Which excitation classes a density-matrix bound needs: 1,2,5-thiadiazole (C₂H₂N₂S) with C–H at 2.1 Å, (10e, 10o)

The model geometry is planar C2v, with these bond lengths in Å: C1–C2 1.41; C1–N2, C2–N1 1.31; each N–S 1.62; C1–H1, C2–H2 1.07. Angles: N2–C1–C2 113°, H1–C1–C2 127°. From there C1–H1 and C2–H2 are set to 2.1 Å, the pieces moving rigidly. H is the Coulomb Hamiltonian of 10 electrons in the 10 natural orbitals of a ¹A₁ CASSCF/6-31G solution, with 17 inner orbitals (9 a₁, 2 b₁, 6 b₂) kept full. This finite model is defined by its integrals in double precision, and its lower bounds say nothing about the continuum.

Orbitals (C2v labels; main atomic weights):
1 (a₁): σ(C1–C2); C 2p 60%, C 2s 37%
2 (b₁): π(C–C, C–N); C 2p 74%, N 2p 21%
3 (a₂): π(C–N); N 2p 76%, C 2p 24%
4 (a₁): σ(C–H); H 1s 45%, C 2p 43%
5 (b₂): σ(C–H); H 1s 50%, C 2p 32%
6 (a₁): σ*(C–H); H 1s 55%, C 2p 32%
7 (b₂): σ*(C–H); H 1s 50%, C 2p 29%
8 (b₁): π*(C–N, N–S); N 2p 61%, C 2p 26%
9 (a₂): π*(C–C, C–N); C 2p 77%, N 2p 23%
10 (b₂): σ*(C1–C2); C 2p 64%, C 2s 30%

The determinant Φ with occupations |2222200000⟩ lies at −582.6913 hartree. E is H's lowest singlet eigenvalue, in millihartree (mEh) from there, and −E will be called the correlation energy. If operators are sorted by whether each index is filled or empty in Φ, which classes tighten the lower bound?

Energy bounds are rounded outwards (lower ones down, upper ones up). The gaps and percentages that follow come from the printed numbers.

⟨H⟩ is linear in the one- and two-electron density matrices (the moments), so its minimum under conditions that every state obeys is a lower bound, here certified in interval arithmetic. The minimizing moments are called the optimum. With annihilators a, occupations n = a†a and their total N, ⟨B†B⟩ ≥ 0 for any linear combination B of monomials aa (D), a†a† (Q) or a†a (G). For aaa (T1) or a†aa (T2), the three-electron terms cancel in ⟨B†B + BB†⟩ ≥ 0. The moments are spin-invariant, and obey the sum rules ⟨X(N − 10)⟩ = ⟨XS_z⟩ = 0 for X = 1 or a†a.

Full CI (4,936 ¹A₁ functions) gives a state Ψ with the leading weights |2222200000⟩ 0.670, |2221111000⟩ 0.096, |2202200200⟩ 0.029, |2222020000⟩ 0.027, |2222002000⟩ 0.027, |2220220000⟩ 0.027 and occupations 1.979, 1.918, 1.872, 1.749, 1.726, 0.273, 0.254, 0.133, 0.078, 0.018. Ψ proves E ≤ −244.977 and is numerically exact, so a lower bound's gap to that is its own slack. DQG gives E ≥ −277.2 in 0.3 s, a gap of 32.223 mEh, or 13% of the correlation energy.

Write o for an annihilator on the filled orbitals 1, 2, 3, 4 and 5, and v for one on the empty 6, 7, 8, 9 and 10. The column Φ has ⟨B†B⟩, or ⟨B†B + BB†⟩, in Φ for a monomial B on distinct spin orbitals. Moments are uncertified. Barring one class of monomials from the B of DQG gives:
class | monomials | Φ | E ≥ without it | factor on the gap
oo (D) | C(10,2) = 45 | 1 | −284.8 | ×1.24
ov (D) | 10×10 = 100 | 0 | −283.4 | ×1.19
vv (D) | C(10,2) = 45 | 0 | −285.6 | ×1.26
o†o† (Q) | C(10,2) = 45 | 0 | −284.2 | ×1.22
o†v† (Q) | 10×10 = 100 | 0 | −282.1 | ×1.15
v†v† (Q) | C(10,2) = 45 | 1 | −283.5 | ×1.20
o†o (G) | 10×10 = 100 | 0 | −1346 | ×34.2
o†v (G) | 10×10 = 100 | 0 | −999 | ×23.4
v†o (G) | 10×10 = 100 | 1 | −889 | ×20.0
v†v (G) | 10×10 = 100 | 0 | −1405 | ×36.0

Without vv, the optimum violates D, for example on orbitals 4, 5 [σ(C–H)], 6, 7 [σ*(C–H)] and 10 [σ*(C1–C2)]. Take B₁ = a₆↓a₄↑, B₂ = a₇↓a₅↑ and B₃ = a₁₀↓a₁₀↑.
rounded mean of | Ψ | optimum
B₁†B₁ = n₄↑n₆↓ | 0.063 | 0.073
B₂†B₂ = n₅↑n₇↓ | 0.053 | 0.046
B₃†B₃ = n₁₀↑n₁₀↓ | 0.004 | 0.008
B₁†B₂ = a†₄↑a†₆↓a₇↓a₅↑ | 0.054 | 0.054
B₁†B₃ = a†₄↑a†₆↓a₁₀↓a₁₀↑ | 0.000 | 0.014
B₂†B₃ = a†₅↑a†₇↓a₁₀↓a₁₀↑ | 0.000 | −0.012
For B = B₁ − B₂ − B₃, the last column gives ⟨B†B⟩ = 0.073 + 0.046 + 0.008 − 2×0.054 − 2×0.014 − 2×0.012 = −0.033, against 0.012 in Ψ.

Without o†o†, the optimum violates Q, for example on orbitals 1 [σ(C1–C2)], 4 [σ(C–H)] and 6 [σ*(C–H)]. Take B₁ = a†₆↑a†₆↓, B₂ = a†₄↑a†₄↓ and B₃ = a†₁↑a†₁↓.
rounded mean of | Ψ | optimum
B₁†B₁ = (1−n₆↑)(1−n₆↓) = 1 − n₆↑ − n₆↓ + n₆↑n₆↓ | 0.805 | 0.790
B₂†B₂ = (1−n₄↑)(1−n₄↓) = 1 − n₄↑ − n₄↓ + n₄↑n₄↓ | 0.066 | 0.057
B₃†B₃ = (1−n₁↑)(1−n₁↓) = 1 − n₁↑ − n₁↓ + n₁↑n₁↓ | 0.005 | 0.010
B₁†B₂ = a₆↓a₆↑a†₄↑a†₄↓ = a†₄↑a†₄↓a₆↓a₆↑ | −0.172 | −0.178
B₁†B₃ = a₆↓a₆↑a†₁↑a†₁↓ = a†₁↑a†₁↓a₆↓a₆↑ | −0.006 | −0.075
B₂†B₃ = a₄↓a₄↑a†₁↑a†₁↓ = a†₁↑a†₁↓a₄↓a₄↑ | 0.003 | −0.010
For B = B₁ + 2B₂ + 3B₃, the last column gives ⟨B†B⟩ = 0.790 + 4×0.057 + 9×0.010 − 4×0.178 − 6×0.075 − 12×0.010 = −0.174, against 0.426 in Ψ.

Without v†v, the optimum violates G, for example on orbitals 1 [σ(C1–C2)], 6, 7 [σ*(C–H)] and 10 [σ*(C1–C2)]. Take B₁ = a†₆↑a₁↓ and B₂ = a†₇↑a₁₀↓.
rounded mean of | Ψ | optimum
B₁†B₁ = n₁↓(1−n₆↑) = n₁↓ − n₁↓n₆↑ | 0.855 | 0.243
B₂†B₂ = (1−n₇↑)n₁₀↓ = n₁₀↓ − n₇↑n₁₀↓ | 0.007 | −0.009
B₁†B₂ = a†₁↓a₆↑a†₇↑a₁₀↓ = a†₁↓a†₇↑a₁₀↓a₆↑ | −0.001 | −0.284
The last column's −0.009 for B₂ is already impossible, and the cross term makes it worse. For B = B₁ + B₂, ⟨B†B⟩ = 0.243 − 0.009 − 2×0.284 = −0.334, against 0.860 in Ψ.

Now add one three-index class to DQG. An eigenvalue is the least value of a condition's mean square over B with coefficients of norm 1, here at the DQG optimum (– if above −10⁻⁵).
class | monomials | Φ | eigenvalue | E ≥ | gap closed
ooo (T1) | C(10,3) = 120 | 1 | – | −277.2 | 0%
oov (T1) | C(10,2)×10 = 450 | 0 | −0.020 | −272.8 | 14%
ovv (T1) | 10×C(10,2) = 450 | 0 | −0.014 | −273.1 | 13%
vvv (T1) | C(10,3) = 120 | 1 | – | −277.2 | 0%
o†oo (T2) | 10×C(10,2) = 450 | 0 | −0.010 | −277.0 | 0.6%
o†ov (T2) | 10×10×10 = 1000 | 0 | −0.016 | −272.1 | 16%
o†vv (T2) | 10×C(10,2) = 450 | 1 | – | −277.2 | 0%
v†oo (T2) | 10×C(10,2) = 450 | 1 | – | −277.2 | 0%
v†ov (T2) | 10×10×10 = 1000 | 0 | −0.016 | −272.3 | 15%
v†vv (T2) | 10×C(10,2) = 450 | 0 | −0.0040 | −277.2 | 0%

Within o†ov, the DQG optimum violates T2, for example on orbitals 4, 5 [σ(C–H)] and 8 [π*(C–N, N–S)]. Take B₁ = a†₄↓a₈↓a₅↑ and B₂ = a†₅↓a₈↓a₄↑ (braces are anticommutators).
rounded mean of | Ψ | DQG
{B₁†, B₁} = (1−n₄↓)n₅↑n₈↓ + n₄↓(1−n₅↑)(1−n₈↓) = n₄↓ − n₄↓n₅↑ − n₄↓n₈↓ + n₅↑n₈↓ | 0.0654 | 0.0767
{B₂†, B₂} = n₄↑(1−n₅↓)n₈↓ + (1−n₄↑)n₅↓(1−n₈↓) | 0.0563 | 0.0304
{B₁†, B₂} = −[n₈↓ + (1−n₈↓)]a†₅↑a†₅↓a₄↓a₄↑ = −a†₅↑a†₅↓a₄↓a₄↑ | −0.0539 | −0.0520
In the last column the cross term's size exceeds the Cauchy–Schwarz limit √(0.0767×0.0304) = 0.0483. For B = 2B₁ + 3B₂, ⟨B†B + BB†⟩ = 4×0.0767 + 9×0.0304 − 12×0.0520 = −0.0436, against 0.1215 in Ψ. Alone, this 2×2 block gains next to nothing.

Two classes in the same B also bring their cross terms. The best six of the 21 pairs within T1 or T2:
pair | their separate shares | E ≥ | gap closed
oov with ovv | 14% and 13% | −266.0 | 35%
o†ov with v†vv | 16% and 0% | −266.4 | 34%
o†ov with v†ov | 16% and 15% | −266.5 | 33%
o†oo with v†ov | 0.6% and 15% | −267.3 | 31%
o†vv with v†ov | 0% and 15% | −268.8 | 26%
o†ov with v†oo | 16% and 0% | −269.3 | 25%

Across oov and ovv, the DQG optimum violates T1, for example on orbitals 1 [σ(C1–C2)], 4 [σ(C–H)], 6 [σ*(C–H)] and 10 [σ*(C1–C2)]. Take B₁ = a₁₀↑a₆↑a₄↑, B₂ = a₁₀↑a₄↑a₁↑ and B₃ = a₁₀↑a₆↑a₁↑.
rounded mean of | Ψ | DQG
{B₁†, B₁} = n₄↑n₆↑n₁₀↑ + (1−n₄↑)(1−n₆↑)(1−n₁₀↑) = 1 − n₄↑ − n₆↑ − n₁₀↑ + n₄↑n₆↑ + n₄↑n₁₀↑ + n₆↑n₁₀↑ | 0.0485 | 0.0410
{B₂†, B₂} = n₁↑n₄↑n₁₀↑ + (1−n₁↑)(1−n₄↑)(1−n₁₀↑) | 0.0011 | 0.0017
{B₃†, B₃} = n₁↑n₆↑n₁₀↑ + (1−n₁↑)(1−n₆↑)(1−n₁₀↑) | 0.0025 | 0.0016
{B₁†, B₂} = −[n₄↑n₁₀↑ − (1−n₄↑)(1−n₁₀↑)]a†₆↑a₁↑ = (1 − n₄↑ − n₁₀↑)a†₆↑a₁↑ | 0.0000 | −0.0043
{B₁†, B₃} = [n₆↑n₁₀↑ − (1−n₆↑)(1−n₁₀↑)]a†₄↑a₁↑ = −(1 − n₆↑ − n₁₀↑)a†₄↑a₁↑ | 0.0038 | 0.0097
{B₂†, B₃} = [n₁↑n₁₀↑ − (1−n₁↑)(1−n₁₀↑)]a†₄↑a₆↑ = −(1 − n₁↑ − n₁₀↑)a†₄↑a₆↑ | 0.0000 | 0.0017
For B = B₁ + 2B₂ − 3B₃, the last column gives ⟨B†B + BB†⟩ = 0.0410 + 4×0.0017 + 9×0.0016 − 4×0.0043 − 6×0.0097 − 12×0.0017 = −0.0336, against 0.0526 in Ψ. Alone, this 3×3 block gains next to nothing.

Across o†ov and v†vv, the DQG optimum violates T2, for example on orbitals 3 [π(C–N)], 8 [π*(C–N, N–S)] and 9 [π*(C–C, C–N)]. Take B₁ = a†₃↓a₉↑a₃↑ and B₂ = a†₈↓a₉↑a₈↑.
rounded mean of | Ψ | DQG
{B₁†, B₁} = n₃↑(1−n₃↓)n₉↑ + (1−n₃↑)n₃↓(1−n₉↑) = n₃↓ − n₃↑n₃↓ + n₃↑n₉↑ − n₃↓n₉↑ | 0.012 | 0.004
{B₂†, B₂} = n₈↑(1−n₈↓)n₉↑ + (1−n₈↑)n₈↓(1−n₉↑) | 0.008 | 0.000
{B₁†, B₂} = [n₉↑ + (1−n₉↑)]a†₃↑a†₈↓a₈↑a₃↓ = a†₃↑a†₈↓a₈↑a₃↓ | 0.006 | 0.006
In the last column B₂ has a mean square of about zero, which by Cauchy–Schwarz leaves no room for such a cross term. For B = B₁ − B₂, ⟨B†B + BB†⟩ = 0.004 + 0.000 − 2×0.006 = −0.008, against 0.008 in Ψ. Alone, this 2×2 block gives E ≥ −277.0, closing 0.6% of the gap.

From the best pair, classes are added according to the eigenvalue that they expose at the last optimum.
added | eigenvalue | spin-adapted operators | E ≥ | gap over −E | DQG gap closed | seconds
oov, ovv | −0.024 | 350 | −266.0 | 8.6% | 35% | 0.6
ooo | −0.0096 | 400 | −261.67 | 6.8% | 48% | 0.7
vvv | −0.0039 | 450 | −259.70 | 6.0% | 54% | 0.7
o†ov | −0.0035 | 825 | −259.12 | 5.8% | 56% | 1.1
v†vv | −0.0033 | 1000 | −257.44 | 5.1% | 61% | 1.4
v†oo | −0.0048 | 1175 | −254.50 | 3.9% | 70% | 1.8
v†ov | −0.0022 | 1550 | −251.25 | 2.6% | 81% | 3.8
o†oo | −0.0016 | 1725 | −248.55 | 1.5% | 89% | 5.4
o†vv | −0.00043 | 1900 | −246.823 | 0.75% | 94% | 6.7

With 18% of the operators, oov and ovv bring 37% of what all of T1 and T2 bring.